Order of two Bloch levels at Γ in a tetragonal lattice with space group P4₂/nbc

A particle in the infinite continuum has H = −∇² + V, with

V = −C₁ + C₂
C₁ = cos 2x cos z − cos 2y cos z
C₂ = sin 2x cos y sin 3z + cos x sin 2y sin 3z

The coordinates are the phases bᵢ·r of the cell's reciprocal basis, so ∇² = ∂x² + ∂y² + 0.25∂z², with energies in units of ħ²b₁²/2m. Reciprocal vectors G = (h, j, l) have integer entries, and |G|² = h² + j² + 0.25l².

At Bloch vector k = (0, 0, 0), sector A is even under (x, y, z) → (−x, y + π, z), and odd under (−y, −x, z + π) and (x + π, y + π, −z). Sector B is even under (−x, y + π, z) and (−x + π, y, −z), and odd under (−y, −x, z + π). Bound their lowest levels, E_A and E_B, and Δ = E_B − E_A.

Bounds are rounded outwards (lower ones down, upper ones up). Percentages, and bounds on Δ for this V, come from the printed numbers.

Term by term V ≥ −(1×2 + 1×2) = −4, and subdividing the cell proves V ≥ v = −2.31.

Sector A has symmetrized waves of kinetic energy 0.25, 2.25, 2.25, …, of which 15 are needed.

function | kinetic energy t | mean square
f₁ = sin z | 0.25 | 1/2
f₂ = sin 3z | 2.25 | 1/2
f₃ = cos 2x sin 2z − cos 2y sin 2z | 5 | 1/2
f₄ = sin 2x cos y cos z − cos x sin 2y cos z | 5.25 | 1/4
f₅ = sin 2x cos y cos 2z + cos x sin 2y cos 2z | 6 | 1/4
f₆ = cos 2x cos 2y sin z | 8.25 | 1/8
f₇ = sin 2x cos y cos 4z + cos x sin 2y cos 4z | 9 | 1/4
f₈ = cos 2x cos 2y sin 3z | 10.25 | 1/8
f₉ = sin 2x cos y cos 5z − cos x sin 2y cos 5z | 11.25 | 1/4
f₁₀ = cos 3x sin 2y cos z − sin 2x cos 3y cos z | 13.25 | 1/4
f₁₁ = cos 4x sin z + cos 4y sin z | 16.25 | 1/2
f₁₂ = sin 4x cos y cos z − cos x sin 4y cos z | 17.25 | 1/4
f₁₃ = cos 4x sin 3z + cos 4y sin 3z | 18.25 | 1/2
f₁₄ = cos 3x sin 2y cos 5z − sin 2x cos 3y cos 5z | 19.25 | 1/4
f₁₅ = sin 4x cos y cos 5z − cos x sin 4y cos 5z | 23.25 | 1/4

C₁f₁ = (1/2) f₃
C₂f₁ = (1/2) f₅ − (1/2) f₇
Vf₁ = −0.5 f₃ + 0.5 f₅ − 0.5 f₇
C₁f₃ = (1/2) f₁ + (1/2) f₂ − f₆ − f₈ + (1/4) f₁₁ + (1/4) f₁₃
C₂f₃ = −(1/4) f₄ + (1/4) f₉ + (1/4) f₁₀ + (1/4) f₁₂ − (1/4) f₁₄ − (1/4) f₁₅
Vf₃ = −0.5 f₁ − 0.5 f₂ − 0.25 f₄ + f₆ + f₈ + 0.25 f₉ + 0.25 f₁₀ − 0.25 f₁₁ + 0.25 f₁₂ − 0.25 f₁₃ − 0.25 f₁₄ − 0.25 f₁₅

So f₁ has energy θ = 0.25, and squared couplings (after normalization) w₃ = 0.5² = 0.25, w₅ = 0.5²/2 = 0.125 and w₇ = 0.5²/2 = 0.125. Orthogonal to f₁ and f₃, H ≥ t + v ≥ 2.25 − 2.31 = −0.06. So E = −0.12 is a lower bound if the Schur complement of H − E on f₁ and f₃ is nonnegative. Each other function lowers that by at most the product of its couplings over t + v − E, which leaves 1/2 × [[a, b], [b, c]], with
a = 0.37 − 0.125/3.81 − 0.125/6.81 ≥ 0.3188
c = 5.12 − 0.25/0.06 − 0.03125/3.06 − 0.25/6.06 − 0.25/8.06 − 0.03125/9.06 − 0.03125/11.06 − 0.0625/14.06 − 0.03125/15.06 − 0.0625/16.06 − 0.03125/17.06 − 0.03125/21.06 ≥ 0.8508
b = −0.5
As a > 0 and ac ≥ b², E_A ≥ −0.12. From above, f₁ + u f₃ has energy (0.25 − u + 5 u²)/(1 + u²), and u = 0.1 gives E_A ≤ 0.199.

Sector B starts at t = 0.25, 2.25, 2.25, …, of which ten are needed.

function | t | mean square
g₁ = cos z | 0.25 | 1/2
g₂ = cos 2x − cos 2y | 4 | 1
g₃ = cos 2x cos 2z − cos 2y cos 2z | 5 | 1/2
g₄ = sin 2x cos y sin 2z + cos x sin 2y sin 2z | 6 | 1/4
g₅ = sin 2x cos y sin 3z − cos x sin 2y sin 3z | 7.25 | 1/4
g₆ = cos 2x cos 2y cos z | 8.25 | 1/8
g₇ = sin 2x cos y sin 4z + cos x sin 2y sin 4z | 9 | 1/4
g₈ = cos 3x sin 2y sin 3z − sin 2x cos 3y sin 3z | 15.25 | 1/4
g₉ = cos 4x cos z + cos 4y cos z | 16.25 | 1/2
g₁₀ = sin 4x cos y sin 3z − cos x sin 4y sin 3z | 19.25 | 1/4

C₁g₁ = (1/2) g₂ + (1/2) g₃
C₂g₁ = (1/2) g₄ + (1/2) g₇
Vg₁ = −0.5 g₂ − 0.5 g₃ + 0.5 g₄ + 0.5 g₇
C₁g₂ = g₁ − 2 g₆ + (1/2) g₉
C₂g₂ = −(1/2) g₅ + (1/2) g₈ + (1/2) g₁₀
Vg₂ = −g₁ − 0.5 g₅ + 2 g₆ + 0.5 g₈ − 0.5 g₉ + 0.5 g₁₀

Here θ = 0.25, and w₂ = 0.5²×2 = 0.5, w₃ = 0.5² = 0.25, w₄ = 0.5²/2 = 0.125 and w₇ = 0.5²/2 = 0.125. Keeping g₁ and g₂, with E = −0.061 below 2.25 − 2.31:
a = 0.311 − 0.25/2.751 − 0.125/3.751 − 0.125/6.751 ≥ 0.1682
c = 8.122 − 0.125/5.001 − 1/6.001 − 0.125/13.001 − 0.25/14.001 − 0.125/17.001 ≥ 7.8955
b = −1
As a > 0 and ac ≥ b², E_B ≥ −0.061. From above, g₁ + u g₂ has energy (0.25 − 2 u + 8 u²)/(1 + 2 u²), and u = 0.13 gives E_B ≤ 0.122.

So far −0.26 ≤ Δ ≤ 0.242, which leaves the order open. Now let P project on a sector's n functions of least kinetic energy, listed above or not. Ritz's upper bound ignores the rest. Schur's lower bound keeps the couplings to them, but lowers V to −2.31 among them. Aronszajn's lowers W = V + 2.31 ≥ 0 to WP(PWP)⁻¹PW, and also bounds the second level, which Temple's inequality needs.

sector | n | Ritz (upper) | Schur | Aronszajn | Temple | (upper − best lower)/splitting | time
A | 1 | 0.25 | −0.07 | −0.07 | no bound | 248% | 4 ms
A | 3 | 0.25 | 0.09 | 0.10 | −0.08 | 116% | 5 ms
A | 7 | 0.197 | 0.141 | 0.143 | 0.054 | 42% | 5 ms
A | 16 | 0.16050 | 0.15946 | 0.15951 | 0.15449 | 0.77% | 7 ms
A | 38 | 0.15991 | 0.15962 | 0.15962 | 0.15734 | 0.23% | 10 ms
A | 84 | 0.1596562 | 0.1596531 | 0.1596531 | 0.1596089 | 0.0024% | 22 ms
A | 186 | 0.15965336 | 0.15965334 | 0.15965334 | 0.15965324 | 1.6×10⁻⁵% | 79 ms
B | 1 | 0.25 | −0.16 | −0.11 | no bound | 279% | 4 ms
B | 3 | 0.25 | −0.17 | −0.11 | −0.37 | 279% | 5 ms
B | 7 | 0.071 | 0.012 | 0.015 | −0.073 | 43% | 5 ms
B | 16 | 0.0325 | 0.0304 | 0.0305 | 0.0203 | 1.6% | 6 ms
B | 36 | 0.03130 | 0.03073 | 0.03074 | 0.02668 | 0.43% | 9 ms
B | 80 | 0.0307983 | 0.0307926 | 0.0307927 | 0.0307213 | 0.0043% | 19 ms
B | 176 | 0.03079311 | 0.03079308 | 0.03079308 | 0.03079272 | 2.3×10⁻⁵% | 67 ms

Hence −0.12886028 ≤ Δ ≤ −0.12886023, and B is lower. Among all the levels at this k (uncertified), E_A is band 3 and E_B is band 2.

First-order perturbation theory gives Δ = 0, missing the splitting. Second order gives 0.25 − 0.25/4.75 − 0.125/5.75 − 0.125/8.75 ≈ 0.1613 for A, which is provably too high, by about 1.3% of |Δ|. For B it gives 0.25 − 0.5/3.75 − 0.25/4.75 − 0.125/5.75 − 0.125/8.75 ≈ 0.0280, which is provably too low, by about 2.2% of |Δ|.

With λV in place of V, the two unrounded second-order sums predict Δ ≈ −0.1333 λ².

λ | predicted | certified Δ
−1 | −0.133 | [−0.129, −0.128]
0.25 | −0.00833 | [−0.00832, −0.00831]
0.5 | −0.0333 | [−0.0331, −0.0330]
1 | −0.133 | [−0.129, −0.128]
2 | −0.533 | [−0.460, −0.459]
4 | −2.13 | [−1.07, −1.06]